A Delsarte–Yudin test of a cyclic code of length 15 and dimension 7 over GF(2) as a ground state of 1/(r² + 1)² on S¹⁴

N = 128 classical particles lie on the unit sphere in ℝ¹⁵, and r is the chord between two. The energy E sums 1/(r² + 1)² over all 8128 pairs, and E₀ is its minimum. The candidate is the sequences of length 15 over GF(2) that obey the linear recurrence with characteristic polynomial z⁷ + z⁶ + z⁴ + 1, with each symbol replaced by ±1 and the whole vector normalized.

Bounds are rounded outwards (lower ones down, upper ones up). Unlike other decimals, differences from a bound (also as percentages) use its printed value.

Words that differ in w places have the inner product 1 − (2/15)w. The code is linear, and listing it gives each word's partners as 18 at w = 5, 30 at w = 6, 15 at w = 7, 15 at w = 8, 30 at w = 9, 18 at w = 10, 1 at w = 15.

With t = x·y = 1 − r²/2, a pair has f(t) = 1/(3 − 2t)². The zonal polynomials of S¹⁴ are P₁ = t, P₂ = (15t² − 1)/14, P₃ = (17t³ − 3t)/14, P₄ = (323t⁴ − 102t² + 3)/224, … Decimals are calculated from unrounded values, and then rounded.
t | partners n | f | P₂ | P₃ | P₄
−1 | 1 | 1/25 | 1 | −1 | 1
−1/3 | 18 | 9/121 | 1/21 | 5/189 | −11/567
−1/5 | 30 | 25/289 | −1/35 | 29/875 | −11/4375
−1/15 | 15 | 225/2209 | −1/15 | 47/3375 | 577/50625
1/15 | 15 | 225/1849 | −1/15 | −47/3375 | 577/50625
1/5 | 30 | 25/169 | −1/35 | −29/875 | −11/4375
1/3 | 18 | 9/49 | 1/21 | −5/189 | −11/567
So E/N = ½ Σ n f = 7.53557. The candidate's structure factors S_k = 1 + Σ n P_k are S₁ = 0, S₂ = 0, S₃ = 0, S₄ = 35264/23625, so it's a 3-design. Any configuration's S_k are sums of squares, and for h = Σ c_k P_k,
2E/N = 128c₀ − h(1) + Σ n (f − h) + Σ_(k≥1) c_k S_k.
A bound needs h ≤ f and c₁, c₂, … ≥ 0.

In an ideal 3-design, the 127 partners would have Σt = −1, Σt² = 113/15, Σt³ = −1. Gauss quadrature puts them at the roots of 120t² + 15t − 7, that is at −0.312, 0.187, with weights 49.6, 77.4. Let h touch f nearby. The divided differences of f at −1/3, −1/3, 1/5, 1/5 are
order 0: 9/121, 9/121, 25/169, 25/169
order 1: 108/1331, 2820/20449, 500/2197
order 2: 23940/224939, 44700/265837
order 3: 0.115724
Newton's products expand as
t + 1/3 = 1/3 + P₁
(t + 1/3)² = 8/45 + (2/3) P₁ + (14/15) P₂
(t + 1/3)²(t − 1/5) = 2/225 + (118/765) P₁ + (98/225) P₂ + (14/17) P₃
So h = 0.121377 + 0.169945 P₁ + 0.149738 P₂ + 0.0953019 P₃. The slack f − h = (900/2924207)(t + 1/3)²(t − 1/5)²(707 − 376t)/(3/2 − t)² is nonnegative on [−1, 1). Hence E₀/N ≥ (128c₀ − h(1))/2 ≈ (128 × 0.121377 − 0.53636)/2, and
7.4999 ≤ E₀/N ≤ 7.5356.

These bounds differ by 0.0357, which is 15% of the 0.246 saved over random positions. Of the slack, 47.9% comes from t = −1, 10.0% from t = −1/5, 9.8% from t = −1/15, 6.1% from t = 1/15 and 26.2% from t = 1/3. The candidate is not a ground state: numerical descent reaches a verified E/N ≤ 7.5108, which is below the candidate's E/N by 0.0248, or 69% of the gap. So 7.4999 ≤ E₀/N ≤ 7.5108.

Lower degrees give 6.98 (degree 1, contacts at −0.008) and 7.28 (degree 2, contacts at −1, 0.052).